He⁺ in a spherical cavity with a screening cloud: hypervirial bounds

In atomic units, H = −½∇² − 2/r + 1.5 − ½r² acts in the 3D continuum region r < 1, with ψ = 0 at r = 1. The terms after the first two are the potential of a uniform cloud of charge −1 that fills the ball. Use moments of the density to locate E, the lowest level with ℓ = 1, and its force on the wall at r = R = 1, meaning −∂E/∂R at fixed potential. Levels are counted within that sector.

Bounds, including intermediate ones, are rounded outwards (lower ones down, upper ones up). Gaps come from the printed numbers.

With r = x and e = 2E, u = r × (radial function) obeys −u″ + Qu = eu, where Q = 2/x² − 4/x + 3 − x². Let ∫u² dx = 1 and w = u′(1)². For g(0) = 0, the commutator with g∂ + ∂g gives ⟨Dg⟩ = g(1)w, where Dg = ½g‴ + 2(e − Q)g′ − Q′g. So
  g = x: w = 2e + 4⟨1/x⟩ − 6 + 4⟨x²⟩
  g = x²: w = 4e⟨x⟩ − 4⟨1/x⟩ + 12 − 12⟨x⟩ + 6⟨x³⟩
  g = x³: w = 6e⟨x²⟩ − 5 + 20⟨x⟩ − 18⟨x²⟩ + 8⟨x⁴⟩
  g = x⁴: w = 8e⟨x³⟩ + 28⟨x²⟩ − 24⟨x³⟩ + 10⟨x⁵⟩
  g = x⁵: w = 10e⟨x⁴⟩ + 14⟨x²⟩ + 36⟨x³⟩ − 30⟨x⁴⟩ + 12⟨x⁶⟩
  g = x⁶: w = 12e⟨x⁵⟩ + 40⟨x³⟩ + 44⟨x⁴⟩ − 36⟨x⁵⟩ + 14⟨x⁷⟩
  g = x⁷: w = 14e⟨x⁶⟩ + 81⟨x⁴⟩ + 52⟨x⁵⟩ − 42⟨x⁶⟩ + 16⟨x⁸⟩
  g = x⁸: w = 16e⟨x⁷⟩ + 140⟨x⁵⟩ + 60⟨x⁶⟩ − 48⟨x⁷⟩ + 18⟨x⁹⟩
If Dg > 0 inside and g(1) ≤ 0, the two sides have opposite signs, so no level has that e. Dg is linear in e, so checking two energies excludes all between. The windows below are placed knowing the levels, from local-energy bounds.

The terms 1.5 − ½r² are at least 1. Removing the wall at r = 1 lowers every level, to the Coulomb level n = 1 + 1 = 2, so E ≥ −2²/(2·2²) + 1 = 0.5000. The search therefore starts at e = 1.

g = x − 2x² + x³ has g(1) = 0 and
  x·Dg = e(2x − 8x² + 6x³) + 12 − 35x + 44x² − 14x³ − 12x⁴ + 8x⁵.
At e = 1 that is 12 − 33x + 36x² − 8x³ − 12x⁴ + 8x⁵, whose coefficients of x^j(1 − x)^(5 − j) are 12, 27, 24, 22, 8, 3.
At e = 5 that is 12 − 25x + 4x² + 16x³ − 12x⁴ + 8x⁵, which stays above 0.34 on 0 < x < 1, coming closest near x = 0.74.
This excludes 1 ≤ e ≤ 5.

g = x − 4x³ + 3x⁴ has g(1) = 0 and
  x·Dg = e(2x − 24x³ + 24x⁴) + 4 + 14x − 80x² + 160x³ − 72x⁴ − 32x⁵ + 30x⁶.
At e = 5 that is 4 + 24x − 80x² + 40x³ + 48x⁴ − 32x⁵ + 30x⁶, which stays above 3.2 on 0 < x < 1, coming closest near x = 0.56.
At e = 8 that is 4 + 30x − 80x² − 32x³ + 120x⁴ − 32x⁵ + 30x⁶, which stays above 0.72 on 0 < x < 1, coming closest near x = 0.61.
This excludes 5 ≤ e ≤ 8.

g = x + 9x³ − 38x⁴ + 42x⁵ − 14x⁶ has g(1) = 0 and
  x·Dg = e(2x + 54x³ − 304x⁴ + 420x⁵ − 168x⁶) + 4 − 51x + 180x² − 634x³ + 1864x⁴ − 1804x⁵ + 124x⁶ + 504x⁷ − 196x⁸.
At e = 8 that is 4 − 35x + 180x² − 202x³ − 568x⁴ + 1556x⁵ − 1220x⁶ + 504x⁷ − 196x⁸, which stays above 1.9 on 0 < x < 1, coming closest near x = 0.14.
At e = 11 that is 4 − 29x + 180x² − 40x³ − 1480x⁴ + 2816x⁵ − 1724x⁶ + 504x⁷ − 196x⁸, which stays above 0.25 on 0 < x < 1, coming closest near x = 0.58.
This excludes 8 ≤ e ≤ 11.

g = x − 39x³ + 458x⁵ − 990x⁶ + 793x⁷ − 223x⁸ has g(1) = 0 and
  x·Dg = e(2x − 234x³ + 4580x⁵ − 11880x⁶ + 11102x⁷ − 3568x⁸) + 4 + 189x − 780x² + 7118x³ − 23112x⁴ + 6621x⁵ + 45656x⁶ − 41190x⁷ − 3156x⁸ + 12688x⁹ − 4014x¹⁰.
At e = 25 that is 4 + 239x − 780x² + 1268x³ − 23112x⁴ + 121121x⁵ − 251344x⁶ + 236360x⁷ − 92356x⁸ + 12688x⁹ − 4014x¹⁰, which stays above 0.96 on 0 < x < 1, coming closest near x = 0.69.
At e = 32 that is 4 + 253x − 780x² − 370x³ − 23112x⁴ + 153181x⁵ − 334504x⁶ + 314074x⁷ − 117332x⁸ + 12688x⁹ − 4014x¹⁰, which stays above 0.39 on 0 < x < 1, coming closest near x = 0.34.
This excludes 25 ≤ e ≤ 32.

Local-energy bounds show that the lowest level is the only one between e = 11 and 25, with the next Δ ≈ 37.5 higher. For each degree of g, linear programs extend chains of excluded windows inwards from those two values until the steps become small, each aimed part of the way to the known level and checked exactly. On what is left, any g with g(1) = 1 puts w between the extremes of Dg.
degree | new windows | e ≥ | e ≤ | gap/Δ | w ≥ | w ≤ | seconds
4 | 0 | 11 | 25 | 0.37 | 24 | 55 | 0.06
6 | 2 | 12 | 25 | 0.35 | 27 | 54 | 0.1
8 | 16 | 15.02 | 15.72 | 0.019 | 33.2 | 34.7 | 0.4
10 | 17 | 15.237 | 15.268 | 8.3e-4 | 33.641 | 33.703 | 0.6
12 | 30 | 15.25563 | 15.25647 | 2.2e-5 | 33.6775 | 33.6794 | 1
The best of these give 7.62781 ≤ E ≤ 7.62824, and the force w/(2R³) = w/2 lies between 16.83875 and 16.83970.

The eigenfunction has e ≈ 15.26, ⟨1/x⟩ ≈ 1.938, ⟨x⟩ ≈ 0.5721 and ⟨x²⟩ ≈ 0.3532 (uncertified), so the first relation reads w ≈ 30.52 + 7.75 − 6.00 + 1.41 ≈ 33.7.